When does the well r⁴e^(−r) first bind in the s wave? Pointwise and averaged bounds

Take H = −∇² − g v(r) (ħ = 1, mass ½) in the continuum in three dimensions, with v(r) = r⁴e^(−r). Bound states with ℓ = 0 appear at g = g₁, g₂, …. Write the radial function at zero energy as f/r, and bound g₁ by iterating from f₀ = 1 − e^(−r). Compare the start 1 − e^(−3r), and the case of v multiplied by e^(−r).

Bounds are rounded outwards (lower ones down, upper ones up), and Temple's parameter ρ is rounded down. Errors and gaps come from the printed numbers.

Let h = Gf be the bounded solution of −h″ = v f with h(0) = 0. G has a positive kernel and eigenvalues 1/gⱼ, so g₁ lies between the extremes of f/Gf for any positive f (Collatz–Wielandt). Put fₙ₊₁ = Gfₙ.

v f₀ = r⁴e^(−r) − r⁴e^(−2r)
f₁ = 945/8 − (120 + 96r + 36r² + 8r³ + r⁴)e^(−r) + (15/8 + 3r + 9r²/4 + r³ + r⁴/4)e^(−2r)
f₀/f₁ has its minimum 1/(945/8) = 8/945 ≈ 0.0084656 at r = ∞, and has its maximum, from the slopes, 1/(93/4) = 4/93 ≈ 0.043011 at r = 0. Then f₂ and f₃ are found in the same way, but not written out.

G is symmetric, so aᵢ₊ⱼ = ∫₀^∞ v fᵢ fⱼ dr depends only on i + j, and each aₖ/aₖ₊₁ is a Rayleigh quotient above g₁.
a₀ = 24 − 3/2 + 8/81 = 3661/162 ≈ 22.59877
a₁ ≈ 2087.710, a₀/a₁ ≈ 0.01082467
a₂ ≈ 200913.2, a₁/a₂ ≈ 0.01039110
a₃ ≈ 1.940864×10⁷, a₂/a₃ ≈ 0.01035174
a₄ ≈ 1.875673×10⁹, a₃/a₄ ≈ 0.01034756

Temple's inequality needs a number ρ ≤ g₂. Here Tr G = ∫ r v dr = 120, so g₁ ≤ a₁/a₂ ≤ 0.0104 gives g₂ ≥ 1/(120 − 1/0.0104) ≥ 0.0419. With ρ = 0.0419, g₁ ≥ (ρaₖ₊₁ − aₖ)/(ρaₖ₊₂ − aₖ₊₁) if the numerator is positive, and k = 0 gives about 64.8763/6330.55. The row for fₙ gives the extremes of fₙ₋₁/fₙ, and then Temple's lower and Rayleigh's upper bound from the unrounded moments up to a₂ₙ, each pair with its relative gap.

iterate | least ratio | greatest | gap/g₁ | Temple | Rayleigh | gap/g₁
f₁ | 0.0084 | 0.0431 | 335% | 0.010248 | 0.010392 | 1.4%
f₂ | 0.01007 | 0.01093 | 8.3% | 0.01034619 | 0.01034757 | 0.013%
f₃ | 0.010312 | 0.010398 | 0.83% | 0.010347030 | 0.0103470477 | 0.00017%

A validated node count gives 0.0103470409 < g₁ < 0.0103470411, and g₂ ≈ 0.09134. Measured from the middle of that interval, the last step divided the least ratio's error by 7.9 and Rayleigh's by 79. Knowing g₂ ≥ 0.0913 would raise Temple's bound at f₂ to 0.010347028, and cut its error from 0.0082% to 0.00013%.

Starting instead from f₀ = 1 − e^(−3r):
v f₀ = r⁴e^(−r) − r⁴e^(−4r)
f₁ = 61425/512 − (120 + 96r + 36r² + 8r³ + r⁴)e^(−r) + (15/512 + 3r/32 + 9r²/64 + r³/8 + r⁴/16)e^(−4r)
f₀/f₁ has its minimum 1/(61425/512) = 512/61425 ≈ 0.0083354 at r = ∞, and has its maximum, from the slopes, 3/(3069/128) = 128/1023 ≈ 0.12512 at r = 0. Then f₂ is found in the same way, but not written out.
a₀ = 24 − 3/64 + 24/16807 = 25766667/1075648 ≈ 23.95455
a₁ ≈ 2169.855, a₀/a₁ ≈ 0.01103970
a₂ ≈ 208551.7, a₁/a₂ ≈ 0.01040440
So a₁/a₂ gives g₁ ≤ 0.010405, an error of 0.56% instead of 0.43%, and f₁/f₂ lies between 0.01004 and 0.01105, a gap of 9.8% instead of 8.3%.

For v multiplied by e^(−r), from f₀ = 1 − e^(−r):
v f₀ = r⁴e^(−2r) − r⁴e^(−3r)
f₁ = 3325/1944 − (15/8 + 3r + 9r²/4 + r³ + r⁴/4)e^(−2r) + (40/243 + 32r/81 + 4r²/9 + 8r³/27 + r⁴/9)e^(−3r)
f₀/f₁ has an interior minimum just above 0.584 at r ≈ 6.7, and has its maximum, from the slopes, 1/(211/324) = 324/211 ≈ 1.5355 at r = 0. Then f₂ is found in the same way, but not written out.
a₀ = 3/4 − 16/81 + 3/128 = 5971/10368 ≈ 0.5759066
a₁ ≈ 0.85454578, a₀/a₁ ≈ 0.6739330
a₂ ≈ 1.2882212, a₁/a₂ ≈ 0.6633533
a₃ ≈ 1.9449713, a₂/a₃ ≈ 0.6623343
a₄ ≈ 2.9370275, a₃/a₄ ≈ 0.6622244
Tr G = 15/8 = 1.875 and g₁ ≤ a₁/a₂ ≤ 0.6634 allow ρ = 2.72. Temple's quotient at f₂ is about 4.00210/6.04374, so the moments give 0.662189 ≤ g₁ ≤ 0.662225, while f₁/f₂ lies between 0.650 and 0.685. These gaps are 0.0054% and 5.3% of the node count's g₁ ≈ 0.6622.